The one-dimensional soft-Coulomb model of [Li–He]⁺

Four electrons on a continuous line repel by w(r) = 1/√(r² + 0.25), in atomic units. Fixed nuclei of charges 3 and 2 at x = −2 and 2 attract each with v(x) = −3/√((x + 2)² + 0.25) − 2/√((x − 2)² + 0.25). E is the lowest singlet, and E′ the second singlet. Nuclear repulsion is not included.

Bounds, including those on v, orbital energies and Onsager's cost, are rounded outwards (lower ones down, upper ones up). Gaps and the percentage recovered come from the printed numbers.

Cutting the line at ±13 with Neumann conditions can only lower E, and v ≥ −0.406 outside. With one, two, three or four electrons out there, their repulsion dropped and the rest bounded as below, the energy is at least −11.080 − 0.406 = −11.486, −8.148 − 2 × 0.406 = −8.960, −4.784 − 3 × 0.406 = −6.002 or −4 × 0.406 = −1.624. So a lower bound for |x| < 13 holds on the whole line, up to −11.486.

At the nuclei, v(−2) = −6 − 2/√16.25 = −6.496 and v(2) = −3/√16.25 − 4 = −4.744. Inside the cuts, orbitals 1 to 6 have energies of at least −4.784, −3.447, −2.604, −1.982, −1.530, −1.139. Dropping w gives E ≥ −2 × 4.784 − 2 × 3.447 = −16.462.

Onsager: w is positive definite, so the four electrons with countercharges 1.6 and 1.3 at −2 and 2 have energy ≥ 0, self-terms included. In place of their repulsion, v becomes −1.4/√((x + 2)² + 0.25) − 0.7/√((x − 2)² + 0.25), at a cost of ½(4 + 1.6² + 1.3²)w(0) + 2.08w(4) ≤ 8.766. The new levels inside the cuts give E ≥ −2 × 1.941 − 2 × 1.141 − 8.766 = −14.930, recovering 40% of w's effect (about 3.79).

A preliminary trial state gives E ≤ −12.66. Bazley's inequality w ≥ P[P(w + c)⁻¹P]⁻¹P − c holds for any projection P and shift c > 0. If P keeps the orbital products with energy under the cutoff −12.66 + 6c, all others stay at or above −12.66, and a finite matrix gives the bound. Projected singly, the pairs in the orbitals (1,1,2,2), even or odd under exchange, would trade means for harmonic means:
pair | number | ⟨w⟩ | 1/⟨1/(w + 0.1)⟩ − 0.1
(1,1) even | 1 | 1.461 | 1.318
(1,2) odd | 3 | 0.266 − 0.0004 ≈ 0.266 | 0.258
(1,2) even | 1 | 0.266 + 0.0004 ≈ 0.266 | 0.258
(2,2) even | 1 | 1.363 | 1.180
First order is about −16.462 + 1.461 + 3 × 0.266 + 0.266 + 1.363 ≈ −12.574. The cutoff −12.06 keeps 53 singlets and gives −12.786. The final trial state's main configurations in the first eight orbitals have these uncertified weights.
orbitals | energy | in that matrix's lowest state | in the final trial state
(1,1,2,2) | −2 × 4.784 − 2 × 3.447 = −16.462 | 0.9750 | 0.9613
(1,1,2,6) | −2 × 4.784 − 3.447 − 1.139 = −14.154 | 0.0060 | 0.0085
(1,1,2,5) | −2 × 4.784 − 3.447 − 1.530 = −14.545 | 0.0061 | 0.0070
(1,2,2,5) | −4.784 − 2 × 3.447 − 1.530 = −13.208 | 0.0019 | 0.0032
(1,2,2,4) | −4.784 − 2 × 3.447 − 1.982 = −13.660 | 0.0019 | 0.0027
(1,1,4,4) | −2 × 4.784 − 2 × 1.982 = −13.532 | 0.0015 | 0.0024
(2,2,3,3) | −2 × 3.447 − 2 × 2.604 = −12.102 | 0.0009 | 0.0018
all others | – | 0.0067 | 0.0131

Rayleigh–Ritz with walls at ±13 gives upper bounds, and gaps are relative to w's effect, 3.79.
c | cutoff | Neumann states | lower | upper | gap | time
0.1 | −12.06 | 53 | −12.79 | −12.65 | 3.7% | 0.099 s
0.3 | −10.86 | 136 | −12.743 | −12.661 | 2.2% | 0.15 s
0.7 | −8.46 | 661 | −12.703 | −12.670 | 0.87% | 0.55 s
With fewer states, Neumann cuts at ±3 give −13.309 inside but only −14.628 outside, and walls there give −11.849. Neumann cuts at ±5 give −12.694 inside and −12.346 outside, and walls there give −12.671. Altogether −12.694 ≤ E ≤ −12.671, with the lower bound from the cuts at ±5 and the upper bound from the walls at ±5.

The same method encloses the other state.
state | bound without w (inside the cuts) | main orbitals and weight | lower | upper | minus E
second singlet | −15.619 | (1,1,2,3), 81% | −11.734 | −11.706 | [0.937, 0.988]

Moving the two nuclei gives:
distance | nuclear repulsion | that plus E | E′ − E
3 | 6w(3) = 1.9728 | [−11.220, −11.188] | [1.006, 1.079]
3.5 | 6w(3.5) = 1.6971 | [−11.218, −11.186] | [0.957, 1.032]
4 | 6w(4) = 1.4884 | [−11.206, −11.182] | [0.937, 0.988]
4.5 | 6w(4.5) = 1.3252 | [−11.227, −11.175] | [0.901, 0.996]
5.5 | 6w(5.5) = 1.0864 | [−11.224, −11.170] | [0.889, 0.986]